A Delsarte–Yudin test of the matrices of PGL(2, 3) as a ground state of 1/(r² + 1) on S⁸

N = 24 classical particles lie on the unit sphere in ℝ⁹, and r is the chord between two. The energy E sums 1/(r² + 1) over all 276 pairs, and E₀ is its minimum. The candidate is the Möbius maps of the projective line over GF(3), as orthogonal 3×3 matrices on the vectors of zero sum, scaled to unit Frobenius norm.

Bounds are rounded outwards (lower ones down, upper ones up). Unlike other decimals, differences from a bound (also as percentages) use its printed value.

If g⁻¹g′ fixes j points, the inner product of g and g′ is (j − 1)/3. Besides the identity, the group has 9 elements with j = 0, 8 elements with j = 1, 6 elements with j = 2.

With t = x·y = 1 − r²/2, a pair has f(t) = 1/(3 − 2t). The zonal polynomials of S⁸ are P₁ = t, P₂ = (9t² − 1)/8, P₃ = (11t³ − 3t)/8, P₄ = (143t⁴ − 66t² + 3)/80, P₅ = (39t⁵ − 26t³ + 3t)/16, … Decimals are calculated from unrounded values, and then rounded.
t | partners n | f | P₂ | P₃ | P₄ | P₅
−1/3 | 9 | 3/11 | 0 | 2/27 | −13/405 | −1/81
0 | 8 | 1/3 | −1/8 | 0 | 3/80 | 0
1/3 | 6 | 3/7 | 0 | −2/27 | −13/405 | 1/81
So E/N = ½ Σ n f = 1777/462. The candidate's structure factors S_k = 1 + Σ n P_k are S₁ = 0, S₂ = 0, S₃ = 11/9, S₄ = 221/270, S₅ = 26/27, so it's a 2-design. Any configuration's S_k are sums of squares, and for h = Σ c_k P_k,
2E/N = 24c₀ − h(1) + Σ n (f − h) + Σ_(k≥1) c_k S_k.
A bound needs h ≤ f and c₁, c₂, … ≥ 0.

Interpolating f at its own −1/3, −1/3, 0, 0, 1/3, 1/3 gives Newton coefficients 3/11, 18/121, 12/121, 8/121, 48/847, 288/5929, and h = 68863/195657 + 0.254181 P₁ + (37280/231231) P₂ + (6208/65219) P₃ + (34560/847847) P₄ + (1536/77077) P₅. It proves E₀/N ≥ 3.7618, and misses the candidate by (c₃S₃ + c₄S₄ + c₅S₅)/2 ≈ 0.085.

In an ideal 3-design, the 23 partners would have Σt = −1, Σt² = 5/3, Σt³ = −1. Gauss quadrature puts them at the roots of 21t² + 12t − 1, that is at −0.6452, 0.0738, with weights 3.75, 19.25. Let h touch f nearby. The divided differences of f at −2/3, −2/3, 0, 0 are
order 0: 3/13, 3/13, 1/3, 1/3
order 1: 18/169, 2/13, 2/9
order 2: 12/169, 4/39
order 3: 8/169
Newton's products expand as
t + 2/3 = 2/3 + P₁
(t + 2/3)² = 5/9 + (4/3) P₁ + (8/9) P₂
(t + 2/3)²t = 4/27 + (71/99) P₁ + (32/27) P₂ + (8/11) P₃
So h = 1589/4563 + (3934/16731) P₁ + (544/4563) P₂ + (64/1859) P₃. The slack f − h = (8/169)(t + 2/3)²t²/(3/2 − t) is nonnegative on [−1, 1). Hence E₀/N ≥ (24c₀ − h(1))/2 = (24 × 1589/4563 − 1121/1521)/2, and
3.8103 ≤ E₀/N ≤ 3.8464.

These bounds differ by 0.0361, which is 18% of the 0.204 saved over random positions. Of the slack, 4.0% comes from t = −1/3, 37.6% from t = 1/3 and 58.4% from S₃. The candidate is not a ground state: numerical descent reaches a verified E/N ≤ 3.8155, which is below the candidate's E/N by 0.0308, or 85% of the gap. So 3.8103 ≤ E₀/N ≤ 3.8155.

Lower degrees give 3.72 (degree 1, contacts at −0.043) and 3.796 (degree 2, contacts at −1, 0.03).